Metropolis dynamics of a binary source with two bits of memory

A doubly infinite stationary sequence of bits continues with a 1 after 00, 01, 10 and 11 with probabilities 2/3, 2/3, 1/3 and 1/3. Each site flips at the rate min(1, new probability/old probability). Bound the generator's gap Δ in equilibrium.

All bounds are rounded outwards (lower ones down, upper ones up). The percentage width comes from the printed bounds, as does the percentage after “at least”, which is rounded down.

Minus the generator is H = Σhᵢ, where hᵢ flips site i (the dot), and is a projector times the sum g of its two rates:
context | 0 → 1 | 1 → 0 | g
00·00 00·10 01·00 01·10 | 1 | 1/4 | 5/4
00·01 00·11 01·01 01·11 10·00 10·10 11·00 11·10 | 1 | 1 | 2
10·01 10·11 11·01 11·11 | 1/4 | 1 | 5/4

Path coupling gives Δ ≥ κ if a one-site difference between two copies always heals faster, by κ, than it spreads. It spreads to a neighbour at the difference of that neighbour's two flip rates. The worst contexts, one for each net rate:
context | healing rate | spreading rates at offsets −2,−1,1,2 | net
0000·0101 | 2 | 0, 0, 0, 0 | 2
0000·0000 | 5/4 | 0, 0, 0, 0 | 5/4
0000·0001 | 5/4 | 0, 0, 0, 3/4 | 1/2
0010·0100 | 5/4 | 3/4, 0, 0, 3/4 | −1/4
So it fails.

On 2 free sites (in parentheses) between fixed ones, the nonzero blocks of H are
00(00,01,10,11)00 (and 3 more with this spectrum): [[8,−4,−4,0], [−1,5,0,−4], [−1,0,5,−4], [0,−1,−1,2]]/4, eigenvalues 0, 5/4 (×2), 5/2
00(00,01,10,11)01 (and 7 more with this spectrum): [[8,−4,−4,0], [−4,8,0,−4], [−1,0,5,−4], [0,−1,−4,5]]/4, eigenvalues 0, 5/4, 2, 13/4
00(00,01,10,11)11 (and 3 more with this spectrum): [[2,−1,−1,0], [−1,2,0,−1], [−1,0,2,−1], [0,−1,−1,2]], eigenvalues 0, 2 (×2), 4

On 3 free sites, the slowest blocks of H are
00(000,001,010,011,100,101,110,111)00 (and 3 more with this spectrum): [[12,−4,−4,0,−4,0,0,0], [−1,9,0,−4,0,−4,0,0], [−1,0,9,−4,0,0,−4,0], [0,−1,−1,6,0,0,0,−4], [−1,0,0,0,9,−4,−4,0], [0,−4,0,0,−4,12,0,−4], [0,0,−1,0,−1,0,6,−4], [0,0,0,−4,0,−1,−4,9]]/4, eigenvalues 0, 5/4 (×2), 2, 5/2, 13/4 (×2), …
00(000,001,010,011,100,101,110,111)01 (and 3 more with this spectrum): [[12,−4,−4,0,−4,0,0,0], [−4,12,0,−4,0,−4,0,0], [−1,0,9,−4,0,0,−4,0], [0,−1,−4,9,0,0,0,−4], [−1,0,0,0,6,−1,−4,0], [0,−4,0,0,−4,12,0,−4], [0,0,−1,0,−1,0,3,−1], [0,0,0,−4,0,−1,−4,9]]/4, eigenvalues 0, 1, 5/4, 2, 9/4, …
00(000,001,010,011,100,101,110,111)11 (and 3 more with this spectrum): [[12,−4,−4,0,−4,0,0,0], [−4,12,0,−4,0,−4,0,0], [−4,0,12,−4,0,0,−4,0], [0,−4,−4,12,0,0,0,−4], [−1,0,0,0,6,−1,−4,0], [0,−4,0,0,−4,12,0,−4], [0,0,−1,0,−4,0,6,−1], [0,0,0,−4,0,−4,−4,12]]/4, eigenvalues 0, 1, 2 (×2), 3, 7/2, …

A short certificate, checked exactly, is M = 0.5{h₁,h₂} + 0.5{h₂,h₃} + {h₁,h₃} + ΣᵢΣ_P aᵢ(P) g(P) Pᵢ ≥ 0, where h = Σg(P) P, with one projector P for each context:
context | g | a₁, a₂, a₃ | g − Σa
00·00, 10·01 | 5/4 | 0.4, 0, 0.29 | 0.56
00·01, 00·11, 01·01, 10·00, 10·10, 11·00 | 2 | 0.7, 0, 0.74 | 0.56
00·10, 01·00, 10·11, 11·01 | 5/4 | 0.35, 0, 0.34 | 0.56
01·10 | 5/4 | 0.35, 0.01, 0.33 | 0.56
01·11, 11·10 | 2 | 0.7, 0.01, 0.73 | 0.56
11·11 | 5/4 | 0.4, 0.01, 0.28 | 0.56
The anticommutators have total weight 1 at each distance up to 2, as in H², and farther terms commute and have products ≥ 0. So the translates of M add up to at most H² − 0.56H, and Δ ≥ 0.56.

The transfer matrix on 00, 01, 10, 11 is [[1,2,0,0], [0,0,1,2], [2,1,0,0], [0,0,2,1]]/3. From (3x + 1)(x − 1)(3x² + 1) = 0 its top eigenvalue is 1, with eigenvector (1, 1, 1, 1). So P(000) = 1/12, P(001) = 1/6, P(010) = 1/12, P(011) = 1/6, P(100) = 1/6, P(101) = 1/12, P(110) = 1/6, P(111) = 1/12.

Upper bounds. A test function Σₓe^(ikx)uₓ gives Δ ≤ f/S, its Dirichlet form over its variance, per site. Below, [w] is 1 where the string w occurs and 0 elsewhere. For u = [0] at k = π/2, f sums probability × rate × |change|² over one direction of each move that contributes: 00(1→0)00 1/27 × 1/4 × 1; 00(1→0)01 1/54 × 1 × 1; 00(1→0)10 2/27 × 1/4 × 1; 00(1→0)11 1/27 × 1 × 1; 10(1→0) 1/12 × 1 × 1; 01(1→0)00 2/27 × 1/4 × 1; 01(1→0)01 1/27 × 1 × 1; 01(1→0)10 1/27 × 1/4 × 1; 01(1→0)11 1/54 × 1 × 1; 11(1→0) 1/12 × 1 × 1. S is the Fourier sum of the covariances at all distances. The best few distinct bounds from each length of string, with k the best multiple of π/2 or π/3 for each u:
u | mean | covariance at distance 0, 1, … | k | S | f | Δ ≤
[0] | 1/2 | 1/4, 0, −1/12 | π/2 | 1/2 | 1/3 | 2/3
[00] | 1/4 | 3/16, 1/48, −5/144 | π/2 | 3/10 | 1/3 | 10/9
[001] | 1/6 | 5/36, −1/36, −1/36 | π/2 | 7/30 | 17/54 | 85/63
[010] | 1/12 | 11/144, −1/144, 1/432 | 2π/3 | 2/21 | 23/108 | 161/72
[0011] | 1/9 | 8/81, −1/81, −1/81, −1/81 | π/2 | 61/405 | 2/9 | 90/61
Optimizing u on 3, 4, 5, 7, 9 sites (4, 8, 16, 64, 256 parameters, 0.5 s) gives Δ ≤ 2/3, 2/3, 0.653, 0.651, 0.651 at k = π/2.

Lower bounds. Let εₘ be the least nonzero level of m consecutive terms with the worst fixed boundary. Terms more than 2 apart commute, so their products are ≥ 0, and ‖h‖ ≤ 2. Squaring the block and adding its translates, as Knabe did, then gives Δ ≥ (mεₘ − 2² × 2)/(m − 2), which no length below makes positive. More flexibly, a semidefinite program makes Σᵢⱼhᵢhⱼ/(m − |i − j|) − γΣhᵢ/m + Y⊗1 − 1⊗Y ≥ 0 on the block, where Y acts on the excited states of m − 1 terms, within each class of strings that they connect. Over all translates Y cancels and only distant products are missing, so H² ≥ γH and Δ ≥ γ.
m | largest matrix | εₘ ≥ | that boundary | unknowns in Y | γ | seconds
3 | 8 | 1 | 00…01 | 96 | 0.580 | 0.06
4 | 16 | 1 | 00…01 | 448 | 0.580 | 0.1
5 | 32 | 0.8820 | 00…00 | 1920 | 0.636 | 2
6 | 64 | 0.8820 | 00…00 | – | not run | 0.04
7 | 128 | 0.8147 | 00…01 | – | not run | 0.1
8 | 256 | 0.8147 | 00…01 | – | not run | 0.5

What mattered at m = 5. Each version of that inequality is limited by a worst block state (uncertified), whose products at distance 0, 1, … add up to about the best γ, in units of its energy. With Y = 0 it has 25.5, ≈0, 49.0, ≈0, 25.5% of its energy on successive terms (averaged over degenerate states), whereas Y forces equal shares.
version | % of its energy in the leading contexts | products by distance | γ
Y = 0 | 00·10: 9, 01·00: 9, 10·11: 9, 11·01: 9, the rest: 62 (100% in all before rounding) | 1.574, ≈0, −1.131, ≈0, 0.015 | 0.456
no products beyond distance 2 | 00·10: 10, 01·00: 10, 10·11: 10, 11·01: 10, the rest: 59 (100% in all before rounding) | 1.535, ≈0, −0.938 | 0.597
full | 00·10: 9, 01·00: 9, 10·11: 9, 11·01: 9, the rest: 64 | 1.592, ≈0, −0.983, ≈0, 0.028 | 0.636

So 0.636 ≤ Δ ≤ 0.651, a width of 2.3% of the upper bound. The level ε₈ exceeds Δ by at least 25%.